Anisotropic Rabi model with a Kerr term: bounds on ⟨a†a⟩

A doublet (σz = ±1, σ₊ = σ₋† = |↑⟩⟨↓|) couples to an untruncated oscillator a. In units of a's quantum,
H = a†a + 0.1σz + 0.02a†²a² + 0.6(aσ₊ + a†σ₋) + 1.5(a†σ₊ + aσ₋).
Enclose ⟨a†a⟩ in the lowest of the states that H connects to |0,↓⟩ (no quanta).

Bounds are rounded outwards (lower ones down, upper ones up), and pivots are rounded down. Widths come from the printed numbers.

aσ₊ annihilates |0,↓⟩, and a†σ₊ and a†σ₋ alternately generate |0,↓⟩, |1,↑⟩, |2,↓⟩, |3,↑⟩, |4,↓⟩, …. In this chain d(n) = ⟨n|H|n⟩ and β(n) = ⟨n−1|H|n⟩², counting sites from 0.
|2j,↓⟩: d(2j) = 2j − 0.1 + 0.02(2j)(2j−1) = 0.08j² + 1.96j − 0.1, β(2j) = 0.36(2j).
|2j+1,↑⟩: d(2j+1) = (2j+1) + 0.1 + 0.02(2j+1)(2j) = 0.08j² + 2.04j + 1.1, β(2j+1) = 2.25(2j+1).
Thus d = −0.1, 1.1, 1.94, 3.22, 4.14, 5.5, 6.5, 7.94, … and β = 0, 2.25, 0.72, 6.75, 1.44, 11.25, 2.16, 15.75, ….

The lowest state is a trial state for H + εa†a, whose lowest level therefore obeys E(ε) ≤ E(0) + ε⟨a†a⟩. So E(0) is needed from above, and E(±ε) from below. The state ψ = (200, −157, 85, −54, 18, −9, 2, −1) has Σψ² = 75200 and Σdψ² = −4000 + 27113.9 + 14016.5 + 9389.52 + 1341.36 + 445.5 + 26 + 7.94 = 48340.72, and the links subtract 2(31400√2.25 + 13345√0.72 + 4590√6.75 + 972√1.44 + 162√11.25 + 18√2.16 + 2√15.75) ≥ 144185.8, so ⟨H⟩ ≤ (48340.72 − 144185.8)/75200 ≤ −1.2745. Its own value of a†a, (24649 + 14450 + 8748 + 1296 + 405 + 24 + 7)/75200 ≈ 0.659, is no bound.

For ε = 0.05, d(2j) = 0.08j² + 2.06j − 0.1 and d(2j+1) = 0.08j² + 2.14j + 1.15. For any weight q > 0, a link can lower the energy by at most qψ(n)² + (β/q)ψ(n−1)², by a completed square. So H ≥ diag R, with R(n) = d(n) − q(n) − β(n+1)/q(n+1) and q(0) = 0. The weights q(2j) = 0.9(2j) and q(2j+1) = 1.25(2j+1) give
R(2j) = 0.08j² + 2.06j − 0.1 − 0.9(2j) − 1.8 = 0.08j² + 0.26j − 1.9,
R(2j+1) = 0.08j² + 2.14j + 1.15 − 1.25(2j+1) − 0.4 = 0.08j² − 0.36j − 0.5.
Beyond site 11, R(n) ≥ R(13) = 0.22 ≥ x = −1.2434, so there the pivots of H − x, eliminated inwards by p(n) = d(n) − x − β(n+1)/p(n+1), are at least q(n). From q(12) = 10.8, rounding down:
p(11): 15.0934 − 4.32/10.8 → 14.6934
p(10): 13.4434 − 24.75/14.6934 → 11.7589
p(9): 12.2334 − 3.6/11.7589 → 11.9272
p(8): 10.6634 − 20.25/11.9272 → 8.9656
p(7): 9.5334 − 2.88/8.9656 → 9.2121
p(6): 8.0434 − 15.75/9.2121 → 6.3336
p(5): 6.9934 − 2.16/6.3336 → 6.6523
p(4): 5.5834 − 11.25/6.6523 → 3.8922
p(3): 4.6134 − 1.44/3.8922 → 4.2434
p(2): 3.2834 − 6.75/4.2434 → 1.6926
p(1): 2.3934 − 0.72/1.6926 → 1.968
p(0): 1.1434 − 2.25/1.968 → 0.0001
All are positive, so E(0.05) ≥ −1.2434.

For ε = −0.05, d(2j) = 0.08j² + 1.86j − 0.1 and d(2j+1) = 0.08j² + 1.94j + 1.05. The same q gives R(2j) = 0.08j² + 0.06j − 1.9 and R(2j+1) = 0.08j² − 0.56j − 0.6. Beyond site 11, R(n) ≥ R(13) = −1.08 ≥ x = −1.3093, and from q(12) = 10.8:
p(11): 14.0593 − 4.32/10.8 → 13.6593
p(10): 12.5093 − 24.75/13.6593 → 10.6973
p(9): 11.3993 − 3.6/10.6973 → 11.0627
p(8): 9.9293 − 20.25/11.0627 → 8.0988
p(7): 8.8993 − 2.88/8.0988 → 8.5436
p(6): 7.5093 − 15.75/8.5436 → 5.6658
p(5): 6.5593 − 2.16/5.6658 → 6.178
p(4): 5.2493 − 11.25/6.178 → 3.4283
p(3): 4.3793 − 1.44/3.4283 → 3.9592
p(2): 3.1493 − 6.75/3.9592 → 1.4444
p(1): 2.3593 − 0.72/1.4444 → 1.8608
p(0): 1.2093 − 2.25/1.8608 → 0.0001
So E(−0.05) ≥ −1.3093.

Hence ⟨a†a⟩ ≥ (−1.2434 + 1.2745)/0.05 = 0.622 and ⟨a†a⟩ ≤ (−1.2745 + 1.3093)/0.05 = 0.696. With more digits in the energies, and ⟨a†a⟩ ≈ 0.656 as the scale:
last site kept | ε | lower | upper | width/⟨a†a⟩
5 | ±0.1 | 0.59 | 7.36 | 10
5 | ±0.01 | 0.607 | 0.706 | 0.15
5 | ±0.001 | 0.23 | 1.08 | 1.3
11 | ±0.1 | 0.59 | 4.56 | 6.1
11 | ±0.01 | 0.649 | 0.664 | 0.023
11 | ±0.001 | 0.6556 | 0.6571 | 0.0023
13 | ±0.1 | 0.59 | 0.76 | 0.26
13 | ±0.01 | 0.649 | 0.664 | 0.023
13 | ±0.001 | 0.6556 | 0.6571 | 0.0023

The curvature −E″(0) ≈ 1.4 adds about 1.4|ε| to the width at small ε, while errors in the energies are divided by |ε|. From the row with last site 13 and ε = ±0.001, 0.6556 ≤ ⟨a†a⟩ ≤ 0.6571.